Concavity in a coupling for hard-core bosons on the complete bipartite graph of 3 + 4 sites

The bonds ⟨ij⟩ are 1–4, 1–5, 1–6, 1–7, 2–4, 2–5, 2–6, 2–7, 3–4, 3–5, 3–6, 3–7. N bosons, at most one to a site, have H = Σ [V nᵢnⱼ − t(bᵢ†bⱼ + bⱼ†bᵢ)]. Bound the lowest eigenvalue E(V) over the whole range given, and at its midpoint the ground-state mean O of dH/dV, which is Σ nᵢnⱼ.
  (a) N = 3; t = 3; −3 ≤ V ≤ −1
  (b) N = 3; t = 1; −2 ≤ V ≤ 0
  (c) N = 3; t = 2; −3 ≤ V ≤ 1
  (d) N = 3; t = 3; −2 ≤ V ≤ 4

Bounds are rounded outwards (lower ones down, upper ones up). Percentages come from the rounded numbers as printed.

(a) No off-diagonal element is positive, so by Perron–Frobenius some ground state is nonnegative and has every symmetry. Up to the site permutations (4 5 6 7), (1 2), (1 3) and (4 5), the amplitudes (with their weights) are ψ₁ on 1110000 (1), ψ₂ on 1101000 (12), ψ₃ on 1001100 (18), ψ₄ on 0001110 (4). The weight w counts the configurations that share an amplitude. H is symmetric for the squared norm Σ wψ², and ⟨H⟩ = Σ wψ(Hψ)/Σ wψ². On the amplitudes, H acts as
  (Hψ)₁ = −36ψ₂
  (Hψ)₂ = −3ψ₁ + 2Vψ₂ − 18ψ₃
  (Hψ)₃ = −12ψ₂ + 2Vψ₃ − 6ψ₄
  (Hψ)₄ = −27ψ₃

For any positive ψ, the lowest level is a weighted average of the entry-by-entry ratios Hψ/ψ, as the overlap of ψ with that nonnegative ground state shows. So the least ratio is a lower bound (Barta). Barta's bound at the two ends:
  at V = −3, ψ = (34, 24, 21, 22) gives Hψ = (−864, −624, −546, −567) and E ≥ −26
  at V = −1, ψ = (56, 35, 31, 37) gives Hψ = (−1260, −796, −704, −837) and E ≥ −796/35 ≥ −22.75
A minimum of linear functions is concave, so in between E lies above the chord through these bounds: E ≥ −21.125 + 1.625V.

The trial state (13, 9, 8, 9) gives
  E ≤ [−4212 − 19764 − 23328 − 7776 + (1944 + 2304)V]/(169 + 972 + 1152 + 324) = (−55080 + 4248V)/2617,
so −24.375 ≤ E(−2) ≤ −24.29. The midpoint's ground state is a trial state at both ends, so E(midpoint ± s) ≤ E(midpoint) ± sO. Thus (−22.75 + 24.29) ≤ O ≤ (−24.29 + 26), or 1.540 ≤ O ≤ 1.710. Numerically (uncertified) E(−2) ≈ −24.295 and O ≈ 1.623, so the range is 10% of |O|.

(b) Now
  (Hψ)₁ = −12ψ₂
  (Hψ)₂ = −ψ₁ + 2Vψ₂ − 6ψ₃
  (Hψ)₃ = −4ψ₂ + 2Vψ₃ − 2ψ₄
  (Hψ)₄ = −9ψ₃

Barta's bound at the two ends:
  at V = −2, ψ = (44, 38, 33, 29) gives Hψ = (−456, −394, −342, −297) and E ≥ −197/19 ≥ −10.37
  at V = 0, ψ = (48, 28, 25, 32) gives Hψ = (−336, −198, −176, −225) and E ≥ −99/14 ≥ −7.08
The chord gives E ≥ −7.08 + 1.645V.

The trial state (11, 8, 7, 7) gives
  E ≤ [−1056 − 5088 − 5796 − 1764 + (1536 + 1764)V]/(121 + 768 + 882 + 196) = (−13704 + 3300V)/1967,
so −8.725 ≤ E(−1) ≤ −8.64. The ends then give (−7.08 + 8.64) ≤ O ≤ (−8.64 + 10.37), or 1.560 ≤ O ≤ 1.730. Numerically E(−1) ≈ −8.646 and O ≈ 1.662, so the range is 10% of |O|.

(c) Now
  (Hψ)₁ = −24ψ₂
  (Hψ)₂ = −2ψ₁ + 2Vψ₂ − 12ψ₃
  (Hψ)₃ = −8ψ₂ + 2Vψ₃ − 4ψ₄
  (Hψ)₄ = −18ψ₃

Barta's bound at the two ends:
  at V = −3, ψ = (59, 46, 40, 38) gives Hψ = (−1104, −874, −760, −720) and E ≥ −19
  at V = 1, ψ = (59, 31, 28, 40) gives Hψ = (−744, −392, −352, −504) and E ≥ −392/31 ≥ −12.65
The chord gives E ≥ −14.2375 + 1.5875V.

The trial state (12, 8, 7, 8) gives
  E ≤ [−2304 − 10368 − 12096 − 4032 + (1536 + 1764)V]/(144 + 768 + 882 + 256) = (−28800 + 3300V)/2050,
so −15.825 ≤ E(−1) ≤ −15.65. The ends then give (−12.65 + 15.65)/2 ≤ O ≤ (−15.65 + 19)/2, or 1.500 ≤ O ≤ 1.675. Numerically E(−1) ≈ −15.659 and O ≈ 1.602, so the range is 11% of |O|.

(d) Now
  (Hψ)₁ = −36ψ₂
  (Hψ)₂ = −3ψ₁ + 2Vψ₂ − 18ψ₃
  (Hψ)₃ = −12ψ₂ + 2Vψ₃ − 6ψ₄
  (Hψ)₄ = −27ψ₃

Barta's bound at the two ends:
  at V = −2, ψ = (48, 32, 28, 31) gives Hψ = (−1152, −776, −682, −756) and E ≥ −756/31 ≥ −24.39
  at V = 4, ψ = (58, 25, 23, 40) gives Hψ = (−900, −388, −356, −621) and E ≥ −621/40 ≥ −15.53
The chord gives E ≥ −21.438 + 1.476V, with its left end kept and its slope rounded down.

The trial state (15, 8, 7, 10) gives
  E ≤ [−4320 − 16416 − 19656 − 7560 + (1536 + 1764)V]/(225 + 768 + 882 + 400) = (−47952 + 3300V)/2275,
so −19.962 ≤ E(1) ≤ −19.62. The ends then give (−15.53 + 19.62)/3 ≤ O ≤ (−19.62 + 24.39)/3, or 1.363 ≤ O ≤ 1.590. Numerically E(1) ≈ −19.636 and O ≈ 1.474, so the range is 15% of |O|.